Band minimum with anisotropic spin–orbit coupling, in a rectangular lattice with plane group p2gg

A spin-½ particle in the infinite plane has H = p² + 0.3 p₁σy − 0.15 p₂σx + V, where p₁ and p₂ are the components of −i∇ along ∇x and across it (on the side of ∇y), and

V = −0.5 C₁ − 0.6 C₂ + 0.6 C₃
C₁ = cos x cos y
C₂ = cos 2y
C₃ = sin 2x sin y

The coordinates are the phases bᵢ·r of the cell's reciprocal basis, so ∇² = ∂x² + 0.5∂y², with energies in units of ħ²b₁²/2m. Reciprocal vectors G = (h, j) have integer entries, and |G|² = h² + 0.5j². Bound its least energy E₁ over all Bloch vectors.

Bounds are rounded outwards (lower ones down, upper ones up), and squared distances are rounded up. Percentages come from the printed numbers.

Term by term V ≥ −(0.5×1 + 0.6×1 + 0.6×1) = −1.7, and subdividing the cell proves V ≥ v = −1.11. First bound E₀, the least energy of p² + V, whose eigenfunction is positive and so fully symmetric.

function | t = p² | mean square
f₁ = 1 | 0 | 1
f₂ = cos x cos y | 1.5 | 1/4
f₃ = cos 2y | 2 | 1/2
f₄ = sin 2x sin y | 4.5 | 1/4
f₅ = cos x cos 3y | 5.5 | 1/4
f₆ = cos 4y | 8 | 1/2
f₇ = sin 2x sin 3y | 8.5 | 1/4

C₁f₁ = f₂
C₂f₁ = f₃
C₃f₁ = f₄
Vf₁ = −0.5 f₂ − 0.6 f₃ + 0.6 f₄
C₁f₃ = (1/2) f₂ + (1/2) f₅
C₂f₃ = (1/2) f₁ + (1/2) f₆
C₃f₃ = −(1/2) f₄ + (1/2) f₇
Vf₃ = −0.3 f₁ − 0.25 f₂ − 0.3 f₄ − 0.25 f₅ − 0.3 f₆ + 0.3 f₇

Orthogonal to f₁ and f₃, p² + V ≥ t + v ≥ 1.5 − 1.11 = 0.39. So E = −0.232 is a lower bound if the Schur complement of p² + V − E on f₁ and f₃ is nonnegative. Each other function lowers that by at most the product of its couplings over t + v − E, which leaves [[a, b], [b, c]], with
a = 0.232 − 0.0625/0.622 − 0.09/3.622 ≥ 0.1066
c = 1.116 − 0.015625/0.622 − 0.0225/3.622 − 0.015625/4.622 − 0.045/7.122 − 0.0225/7.622 ≥ 1.072
|b| = |−0.3 − 0.03125/0.622 + 0.045/3.622| ≤ 0.3379
As a > 0 and ac ≥ b², E₀ ≥ −0.232. From above, f₁ + u f₃ has energy (−0.6 u + u²)/(1 + 0.5 u²), and u = 0.29 gives E₀ ≤ −0.086. More functions give −0.16053 ≤ E₀ ≤ −0.16052.

Without V the least energy is min [p² − 0.3 |p|] = −0.0225, so E₁ ≥ −1.1325. Multiplying the minimizing spinor plane wave by that eigenfunction gives E₁ ≤ E₀ − 0.0225 ≤ −0.1830. Completing squares, H = (p₁ + 0.15σy)² + (p₂ − 0.075σx)² − 0.028125 + V. A gauge field, even a matrix one, can't bring the kinetic energy below that of the spinor's modulus, so this diamagnetic inequality gives E₁ ≥ E₀ − 0.028125 ≥ −0.1887. Or give a share s of p² to the spin terms and the rest to V, and add the two parts' least energies. These rows include the best of s = 0.1, 0.2, …, 0.9:

s | spin part ≥ | lattice part ≥ | E₁ ≥
0.1 | −0.2250 | −0.1786 | −0.4036
0.3 | −0.0750 | −0.2285 | −0.3035
0.5 | −0.0450 | −0.3100 | −0.3550

V's symmetries, with the spin turned to match, and time reversal leave 1/4 of the zone, a quadrilateral with corners Γ = (0, 0), Y = (0, 1/2), X = (1/2, 0) and S = (1/2, 1/2). Keep 214 spinor waves, and use H ≥ p² − 0.3 |p| − 1.11 on the rest, with |p| ≥ |G| − max |k|, in a Schur complement at energy 0.4, to get a lower matrix. Cut the domain into cells, and let μ be the lower matrix's least eigenvalue at k, which is at most the lowest band there. For any point c, μ − |k − c|² is concave in k, so its least value at the corners bounds the whole cell. With rounded entries, eight triangles give E₁ ≥ −0.1859:

corners | μ there | c | squared distance to c | least difference
Γ, Y, (1/4, 1/4) | −0.1652, −0.1130, −0.1553 | (0.09, 0.15) | 0.0194, 0.0694, 0.0306 | −0.1859
Γ, (1/8, 0), (1/8, 1/8) | −0.1652, −0.1838, −0.1794 | (0.12, 0.03) | 0.0149, 0.0005, 0.0046 | −0.1843
(1/8, 0), (3/16, 1/16), (1/8, 1/8) | −0.1838, −0.1819, −0.1794 | (0.14, 0.03) | 0.0007, 0.0028, 0.0048 | −0.1847
(1/8, 0), (1/4, 0), (3/16, 1/16) | −0.1838, −0.1758, −0.1819 | (0.16, 0) | 0.0013, 0.0081, 0.0028 | −0.1851
(1/8, 1/8), (1/4, 0), (1/4, 1/4) | −0.1794, −0.1758, −0.1553 | (0.18, 0.07) | 0.0046, 0.0074, 0.0211 | −0.1840
(1/4, 0), X, (1/4, 1/4) | −0.1758, −0.0856, −0.1553 | (0.25, 0.04) | 0.0008, 0.0633, 0.0221 | −0.1774
(1/4, 1/4), Y, S | −0.1553, −0.1130, −0.0185 | (0.18, 0.32) | 0.0074, 0.0486, 0.1186 | −0.1627
(1/4, 1/4), X, S | −0.1553, −0.0856, −0.0185 | (0.28, 0.22) | 0.0014, 0.0726, 0.0876 | −0.1582

Ritz's value at about (0.150, 0), found by the bisection below, gives E₁ ≤ −0.184272. The slack is the distance to the best upper bound, as a share of E₀ − E₁ ≈ 0.0238. Now bisect the worst cell repeatedly, each half keeping its parent's bound if that is better. Here the corner values and distances aren't rounded.

method | E₁ ≥ | slack | time
diamagnetic | −0.1887 | 19% | –
sharing, s = 0.3 | −0.3035 | 501% | –
two triangles | −0.2010 | 70% | 0.1 s
eight triangles | −0.18480 | 2.2% | 0.6 s
30 triangles | −0.184273 | 0.0042% | 2.6 s

So −0.184273 ≤ E₁ ≤ −0.184272. At Γ the band is at least −0.1652, so the minimum isn't there. The spin terms gain between 1.05 and 1.06 times what they do without V. At other couplings:

spin–orbit terms times | E₀ − E₁ | without V | a near-best k
0.5 | [0.0059, 0.0060] | 0.0056 | (0.07, 0)
1 | [0.0237, 0.0238] | 0.0225 | (0.15, 0)
1.5 | [0.0534, 0.0535] | 0.0506 | (0.23, 0)